A one-dimensional cluster ABC with contact forces

The real line holds one particle A of mass 9, one particle B of mass 3 and one particle C of mass 5. H = Σpᵢ²/2mᵢ + Σgᵢⱼδ(xᵢ − xⱼ) over three pairs (ħ = 1), where g(AB) = −3, g(AC) = −1 and g(BC) = −2. Is ABC stable, and where is the bottom E of its spectrum?

Decimal bounds, including those on the margin of stability, are rounded outwards (lower ones down, upper ones up). Percentages come from the printed bounds.

A pair of reduced mass μ has the cusp exp(−κ|x|), with κ = −μg: κ(AB) = 3 × 9/4 = 27/4, κ(AC) = 1 × 45/14 = 45/14 and κ(BC) = 2 × 15/8 = 15/4. So AB is bound at −½ × 27/4 × 3 = −81/8, AC is bound at −½ × 45/14 × 1 = −45/28 and BC is bound at −½ × 15/4 × 2 = −15/4.

Hall–Post: the internal kinetic energy is the sum of the pairs' relative ones with weights (mᵢ + mⱼ)/17, and each weight divides that pair's energy. That gives E ≥ −(81/8)/(12/17) − (45/28)/(14/17) − (15/4)/(8/17) = −19023/784 ≥ −24.2641.

Barta: E is at least the least Hψ/ψ of any positive ψ. The product ψ of the three cusps cancels every δ, and decays in each gap at the rate a = Σκ of the pairs spanning it. With vᵢ = −∂ᵢ ln ψ/mᵢ, the three orderings up to reflection have
ordering | a | v | Hψ/ψ = −Σ½mv² | probability
ABC | 279/28, 195/28 | −31/28, 1, 39/28 | −8649/1568 − 3/2 − 7605/1568 = −1329/112 | 49/128
ACB | 279/28, 21/2 | −31/28, −3/28, 7/2 | −8649/1568 − 45/1568 − 147/8 = −2679/112 | 65/256
BAC | 21/2, 195/28 | −7/2, 11/28, 39/28 | −147/8 − 1089/1568 − 7605/1568 = −2679/112 | 93/256
The least value, in ACB and BAC, proves E ≥ −2679/112 ≥ −23.9197. The probabilities go as 1/Πa, and averaging gives E ≤ −138381/7168 ≤ −19.3053.

The v need not be a gradient. Squaring ∂ᵢ + mᵢvᵢ proves E ≥ −max Σ½mv² whenever the separation speeds of two neighbours, before and after their exchange, add up to at least −2g: 6 for AB, 2 for AC and 4 for BC. The optimum rounds to this, with v reversed and negated in mirror images.
ordering | v | Σ½mv²
ABC | −1.42, 1.12, 1.88 | 19.7914
ACB | −1.02, −0.06, 3.18 | 19.8594
BAC | −3.16, 0.3, 1.34 | 19.8724
In BAC, for instance, BA has 3.46 + 2.54 = 6 with ABC and AC has 1.04 + 0.96 = 2 with BCA. Hence E ≥ −19.8724.

For an upper bound, let the rate in a gap depend freely on the two groups that it separates: a = 10.8 for A–BC, 9.9 for B–AC and 7.7 for C–AB.
ordering | probability | v | Σ½mv² | contacts Σga
ABC | 0.3486 | −1.2, 31/30, 1.54 | 14.01 | −32.4 − 15.4 = −47.8
ACB | 0.2711 | −1.2, 0.18, 3.3 | 22.90 | −10.8 − 19.8 = −30.6
BAC | 0.3803 | −3.3, 11/45, 1.54 | 22.53 | −29.7 − 7.7 = −37.4
The unrounded entries give E ≤ −19.5211, and sums of 3, 8 and 24 such functions give −19.5737, −19.6124 and −19.6217 (0.69 s).

Against E ≤ −19.6217, relative gaps are 24% for Hall–Post, 22% for Barta and 1.1% for the unrounded v, whose bound is −19.8442 (8 ms). Uncertified, the optimum's multipliers (and the trial state) give probability 0.405 (0.389) to BAC, 0.299 (0.333) to ABC and 0.296 (0.278) to ACB, while ⟨δ⟩ is 7.66 (7.56) for AB, 5.45 (5.72) for AC and 5.64 (5.43) for BC.

Thresholds are −81/8 for C + AB, −15/4 for A + BC and −45/28 for B + AC. So ABC is stable, by at least 9.4967 and at most 9.7192, against C + AB.